BN¹¹⁺ at a bond length of 0.15: a two-sided bound from Temple's inequality, and the terms that raise the lower bound

An electron moves around two fixed nuclei on the z axis: A, of charge 7, at z = −0.075, and B, of charge 5, at z = 0.075. Its distances are a from A and b from B. E is the ground-state energy. In atomic units, without the constant Coulomb energy between A and B,
  H = −∇²/2 + V, with V = −7/a − 5/b.
The task is to bound E from both sides, without a basis set. Proved bounds are rounded outwards at each step, starting from unrounded values. The window and the final percentages come from the printed energies, and a number after “at most” is rounded up.

Use the prolate spheroidal coordinates λ = 20(a + b)/3 and μ = 20(a − b)/3, and let p = λ² − μ², so that λ ≥ 1, −1 ≤ μ ≤ 1 and V = 80μ/(3p) − 160λ/p. The lowest state is unique and has no nodes, so it is a function of λ and μ. With Δ = ∇²,
  |∇λ|² = 1600(λ² − 1)/(9p), |∇μ|² = 1600(1 − μ²)/(9p), ∇λ·∇μ = 0, Δλ = 3200λ/(9p), Δμ = −3200μ/(9p).

Let E₁ be the next level among states of this form, or the start of their continuum if there is none. On these states (H − E)(H − E₁) ≥ 0, as no level lies between. For a trial state with mean ⟨H⟩ < E₁ and variance σ² = ⟨H²⟩ − ⟨H⟩², that gives
  ⟨H⟩ − σ²/(E₁ − ⟨H⟩) ≤ E ≤ ⟨H⟩ (Temple's inequality).
E₁ may be replaced by a proved lower bound that is still above ⟨H⟩, but not by a variational estimate, which is too high. So first bound E₁ from below.

Give the nuclei shares κ₁ and κ₂ of the kinetic energy, with κ₁ + κ₂ = 1. The two parts are hydrogen-like, with levels −49/(2κ₁n²) and −25/(2κ₂n²) for n ≥ 1. At the best split, these add up to −(7/n₁ + 5/n₂)²/2. By Weyl's inequality, n₁ = n₂ = 1 bounds the lowest level, and n₁ = 2, n₂ = 1 the second. This proves E₁ ≥ −36.125.

That argument ignores how much the two nuclei's lowest orbitals overlap. The Birman–Schwinger principle uses it. Let T = (k² − ∇²)/2. The eigenvalues of T⁻¹(1/a) are 1/(kn) for n ≥ 1, and the largest belongs to the Sturmian exp(−ka). So in the inner product ⟨f|T|g⟩,
  kT⁻¹(7/a + 5/b) ≤ 6 + (7Π₁ + 5Π₂)/2,
where Π₁ and Π₂ project on the two nuclei's Sturmians. Their overlap is O = (1 + w) exp(−w), with w = 0.15k, so the second largest eigenvalue of 7Π₁ + 5Π₂ is Λ = 6 − √(1 + 35O²). At most one level lies below −k²/2 if 6 + Λ/2 ≤ k. Iterate, working from unrounded values and rounding k up:
  k | O | Λ | 6 + Λ/2
  8.5 | 0.6357 | 2.1084 | 7.0542
  7.06 | 0.7141 | 1.6588 | 6.8294
  6.83 | 0.7267 | 1.5857 | 6.7929
  6.8 | 0.7284 | 1.5762 | 6.7881
  6.79 | 0.7290 | 1.5730 | 6.7865
The condition holds at k = 6.79, which proves E₁ ≥ −23.1.

The better of these is E₁ ≥ −23.1. Now take ψ = P exp(−S). For any function g,
  H(g exp(−S)) = (Wg + ∇S·∇g − Δg/2) exp(−S), with W = V + ΔS/2 − |∇S|²/2.
The variance is the mean square of Hψ/ψ − ⟨H⟩, the deviation of the local energy. Each round shows how much of it lies in a few regions, but chooses its term by scanning a fixed list of 13 terms for P and 3 for S. A constant in a denominator is tried at two values, and the better is used. Terms are ranked by the lower bound that they give. The best term, one of the next four, the one with the lowest ⟨H⟩ and a few drawn at random are shortlisted and optimized more thoroughly, and the best of them is kept. A large variational calculation, which is no part of the proof, is done first to set the regions and the constants, to measure gains and to judge when to stop.
The tables below are only computed. Those of the shortlists use unrounded values, and leave out near-ties with the best. For each state that is kept, P is optimized again after S is rounded, and ⟨H⟩ and σ² are enclosed by quadrature with rigorous error bounds.

Start with S = 0.75λ + 0.2μ and P = 1. The local energy is
  W = −50(λ² − 1)/p − 32(1 − μ²)/(9p) − 80λ/(3p) − 80μ/(9p),
so its mean and variance follow from those of its terms, which are shown rounded:
  term | mean | covariances with the terms so far
  (λ² − 1)/p | 0.77110 | 0.04878
  (1 − μ²)/p | 0.22890 | −0.04878, 0.04878
  λ/p | 0.57833 | −0.05012, 0.05012, 0.1387
  μ/p | −0.04578 | 0.00328, −0.00328, −0.0340, 0.1240
Then ⟨H⟩ ≈ −54.384 and σ² ≤ 76.1. Temple's correction is at most 76.1/31.2 ≤ 2.44, which proves −56.83 ≤ E ≤ −54.38.

Round 1. Of five regions, which may overlap, those with the most variance are:
  region | probability | share of σ² | mean deviation there
  a < 0.06 | 7% | 25% | −2
  b < 0.08 | 9% | 50% | −4
  μ > 0.8 | 6% | 41% | −14
With S = αλ + βμ, some shortlisted terms for P have these values of ∇S·∇g − Δg/2:
  g = μ²: (1600(3μ² − 1) + 3200β(μ − μ³))/(9p)
  g = μ⁶: (4800(7μ⁶ − 5μ⁴) + 9600β(μ⁵ − μ⁷))/(9p)
  g = μ⁴: (3200(5μ⁴ − 3μ²) + 6400β(μ³ − μ⁵))/(9p)
  g = 1/λ²: (4800/λ⁴ + 3200α/λ³ − 1600/λ² − 3200α/λ)/(9p)
With all the parameters optimized again for each shortlisted term:
  term | its coefficient | ⟨H⟩ | σ² | lower bound
  μ² in P | 0.10 | −54.5298 | 2.64 | −54.614
  μ⁶ in P | 0.033 | −54.4605 | 42.1 | −55.80
  μ⁴ in P | 0.054 | −54.4947 | 26.4 | −55.335
  1/λ² in P | 0.021 | −54.3847 | 74.5 | −56.77
Keep μ² in P. Rounded, S = 0.72λ + 0.157μ and P = 1 + 0.1μ².
Then ⟨H⟩ ≈ −54.53163 and σ² ≤ 2.61. Temple's correction is at most 2.61/31.4 ≤ 0.0832, which proves −54.6149 ≤ E ≤ −54.5316.

Round 2. Of five regions, which may overlap, those with the most variance are:
  region | probability | share of σ² | mean deviation there
  b < 0.08 | 9% | 17% | within ±0.05
  λ > 4.09 | 9% | 34% | 3.1
  μ > 0.8 | 7% | 12% | −0.5
With S = αλ + βμ, some shortlisted terms for P have these values of ∇S·∇g − Δg/2:
  g = λ: (1600α(λ² − 1) − 1600λ)/(9p)
  g = 1/λ: (1600/λ³ + 1600α/λ² − 1600α)/(9p)
  g = 1/(5 + λ − μ): (1600(λ + μ)/(5 + λ − μ)² + 1600α(1 − λ²)/(5 + λ − μ)² + 1600β(1 − μ²)/(5 + λ − μ)² + 1600(μ² − λ²)/(5 + λ − μ)³)/(9p)
With all the parameters optimized again for each shortlisted term:
  term | its coefficient | ⟨H⟩ | σ² | lower bound
  λ in P | 0.19 | −54.56261 | 0.759 | −54.5867
  μ³ in S | −0.0050 | −54.53040 | 2.45 | −54.6082
  1/λ in P | −0.039 | −54.56095 | 0.612 | −54.5804
  1/(5 + λ − μ) in P | −1.4 | −54.54861 | 1.24 | −54.5882
Keep 1/λ in P, although λ in P gives a lower ⟨H⟩. Rounded, S = 0.74λ + 0.158μ and P = 1 + 0.1μ² − 0.04/λ.
Then ⟨H⟩ ≈ −54.56054 and σ² ≤ 0.631. Temple's correction is at most 0.631/31.4 ≤ 0.0201, which proves −54.5807 ≤ E ≤ −54.5605.

Round 3. Of five regions, which may overlap, those with the most variance are:
  region | probability | share of σ² | mean deviation there
  b < 0.08 | 9% | 29% | 0.4
  λ > 4.09 | 8% | 32% | 1.5
  μ > 0.8 | 7% | 19% | −0.3
With S = αλ + βμ, some shortlisted terms for P have these values of ∇S·∇g − Δg/2:
  g = λ²: (1600(1 − 3λ²) + 3200α(λ³ − λ))/(9p)
  g = μ: (1600β(1 − μ²) + 1600μ)/(9p)
  g = λ³: (4800(λ − 2λ³) + 4800α(λ⁴ − λ²))/(9p)
With all the parameters optimized again for each shortlisted term:
  term | its coefficient | ⟨H⟩ | σ² | lower bound
  λ² in P | −0.0041 | −54.56584 | 0.324 | −54.5762
  μ in P | −0.053 | −54.56144 | 0.419 | −54.5748
  μ⁴ in P | 0.0023 | −54.56097 | 0.581 | −54.5795
  λ in P | −0.056 | −54.56501 | 0.450 | −54.5793
  λ³ in P | −0.00039 | −54.56538 | 0.386 | −54.5776
Keep μ in P, although λ² in P gives a lower ⟨H⟩. Rounded, S = 0.74λ + 0.11μ and P = 1 + 0.102μ² − 0.04/λ − 0.053μ.
Then ⟨H⟩ ≈ −54.56111 and σ² ≤ 0.434. Temple's correction is at most 0.434/31.4 ≤ 0.0139, which proves −54.5751 ≤ E ≤ −54.5611.

Round 4. Of five regions, which may overlap, those with the most variance are:
  region | probability | share of σ² | mean deviation there
  b < 0.08 | 9% | 13% | −0.04
  λ > 4.09 | 8% | 47% | 1.5
  μ > 0.8 | 7% | 12% | −0.03
With all the parameters optimized again for each shortlisted term:
  term | its coefficient | ⟨H⟩ | σ² | lower bound
  λ³ in P | −0.00039 | −54.565966 | 0.188 | −54.57195
  1/λ² in P | 0.037 | −54.566062 | 0.133 | −54.57029
  μ² in S | −0.034 | −54.561409 | 0.372 | −54.57323
  λ² in P | −0.0042 | −54.566389 | 0.125 | −54.57036
Keep 1/λ² in P, although λ² in P gives a lower ⟨H⟩. Rounded, S = 0.753λ + 0.11μ and P = 1 + 0.097μ² − 0.12/λ − 0.05μ + 0.038/λ².
Then ⟨H⟩ ≈ −54.566133 and σ² ≤ 0.134. Temple's correction is at most 0.134/31.4 ≤ 0.00427, which proves −54.57041 ≤ E ≤ −54.56613.

Round 5. Of five regions, which may overlap, those with the most variance are:
  region | probability | share of σ² | mean deviation there
  b < 0.08 | 9% | 22% | −0.02
  λ > 4.09 | 8% | 30% | 0.64
  μ < −0.9 | 6% | 17% | −0.43
With S = αλ + βμ, some shortlisted terms for P have these values of ∇S·∇g − Δg/2:
  g = μ³: (4800(2μ³ − μ) + 4800β(μ² − μ⁴))/(9p)
With all the parameters optimized again for each shortlisted term:
  term | its coefficient | ⟨H⟩ | σ² | lower bound
  μ⁶ in P | 0.0014 | −54.565932 | 0.106 | −54.56930
  λ in P | −0.035 | −54.566912 | 0.0844 | −54.56960
  μ⁴ in P | 0.0025 | −54.565940 | 0.100 | −54.56913
  μ³ in P | 0.0037 | −54.566286 | 0.121 | −54.57013
  λ² in P | −0.0027 | −54.567169 | 0.0669 | −54.56930
Keep μ⁴ in P, although λ² in P gives a lower ⟨H⟩. Rounded, S = 0.752λ + 0.11μ and P = 1 + 0.094μ² − 0.113/λ − 0.05μ + 0.035/λ² + 0.0025μ⁴.
Then ⟨H⟩ ≈ −54.565914 and σ² ≤ 0.103. Temple's correction is at most 0.103/31.4 ≤ 0.00329, which proves −54.56921 ≤ E ≤ −54.56591.

Round 6. Of five regions, which may overlap, those with the most variance are:
  region | probability | share of σ² | mean deviation there
  a < 0.06 | 7% | 11% | −0.21
  λ > 4.09 | 8% | 46% | 0.70
  μ < −0.9 | 6% | 21% | −0.34
With S = αλ + βμ, some shortlisted terms for P have these values of ∇S·∇g − Δg/2:
  g = λμ: (1600αμ(λ² − 1) + 1600βλ(1 − μ²))/(9p)
With all the parameters optimized again for each shortlisted term:
  term | its coefficient | ⟨H⟩ | σ² | lower bound
  λμ in P | −0.0028 | −54.566039 | 0.0907 | −54.56892
  λ in P | −0.041 | −54.566936 | 0.0359 | −54.56808
  μ⁶ in P | no gain (meaning under about 1% of what is left to gain)
  λ² in P | −0.0029 | −54.567125 | 0.0257 | −54.56794
  μ³ in S | −0.0063 | −54.566216 | 0.0831 | −54.56886
Keep λ² in P. Rounded, S = 0.735λ + 0.107μ and P = 1 + 0.0963μ² − 0.074/λ − 0.055μ + 0.02/λ² + 0.0027μ⁴ − 0.0029λ².
Then ⟨H⟩ ≈ −54.5671232 and σ² ≤ 0.0260. Temple's correction is at most 0.0260/31.4 ≤ 8.29×10⁻⁴, which proves −54.567953 ≤ E ≤ −54.567123.

Round 7. Of five regions, which may overlap, those with the most variance are:
  region | probability | share of σ² | mean deviation there
  a < 0.06 | 7% | 12% | −0.06
  λ > 4.09 | 8% | 46% | −0.14
  μ < −0.9 | 6% | 19% | −0.15
With all the parameters optimized again for each shortlisted term:
  term | its coefficient | ⟨H⟩ | σ² | lower bound
  λ in P | −0.020 | −54.5671963 | 0.0187 | −54.567792
  μ⁶ in P | no gain
  λ³ in P | 0.00037 | −54.5673137 | 0.0110 | −54.567665
  μ³ in S | −0.0057 | −54.5672049 | 0.0187 | −54.567798
Keep λ³ in P. Rounded, S = 0.722λ + 0.107μ and P = 1 + 0.0972μ² − 0.054/λ − 0.056μ + 0.0136/λ² + 0.0029μ⁴ − 0.0063λ² + 0.00037λ³.
Then ⟨H⟩ ≈ −54.5673088 and σ² ≤ 0.0113. Temple's correction is at most 0.0113/31.4 ≤ 3.60×10⁻⁴, which proves −54.567669 ≤ E ≤ −54.567308.

Round 8. Of five regions, which may overlap, those with the most variance are:
  region | probability | share of σ² | mean deviation there
  a < 0.06 | 7% | 18% | −0.08
  λ > 4.09 | 8% | 41% | 0.01
  μ < −0.9 | 6% | 34% | 0.01
With S = αλ + βμ, some shortlisted terms for P have these values of ∇S·∇g − Δg/2:
  g = μ⁵: (8000(3μ⁵ − 2μ³) + 8000β(μ⁴ − μ⁶))/(9p)
With all the parameters optimized again for each shortlisted term:
  term | its coefficient | ⟨H⟩ | σ² | lower bound
  μ⁶ in P | no gain
  1/(5 + λ − μ) in P | 0.12 | −54.5672395 | 0.0121 | −54.567623
  λ in P | −0.0054 | −54.5673020 | 0.0112 | −54.567659
  μ³ in P | 0.0063 | −54.5673758 | 0.00615 | −54.567571
  μ⁵ in P | 0.00036 | −54.5673243 | 0.0103 | −54.567652
Keep μ³ in P. Rounded, S = 0.723λ + 0.17μ and P = 1 + 0.0955μ² − 0.056/λ + 0.0039μ + 0.0143/λ² + 0.0031μ⁴ − 0.0061λ² + 0.00035λ³ + 0.0063μ³.
Then ⟨H⟩ ≈ −54.5673724 and σ² ≤ 0.00636. Temple's correction is at most 0.00636/31.4 ≤ 2.03×10⁻⁴, which proves −54.567576 ≤ E ≤ −54.567372.
Only eight rounds were planned, so stop here.

The window is 2.0×10⁻⁴ wide, at most 3.8×10⁻⁶ of the binding energy below the continuum at 0. The large variational calculation gives E ≈ −54.567435 and E₁ ≤ −19.4 (computed). So 69% of the window lies below E, and a better bound on E₁ could cut Temple's correction by at most 11%.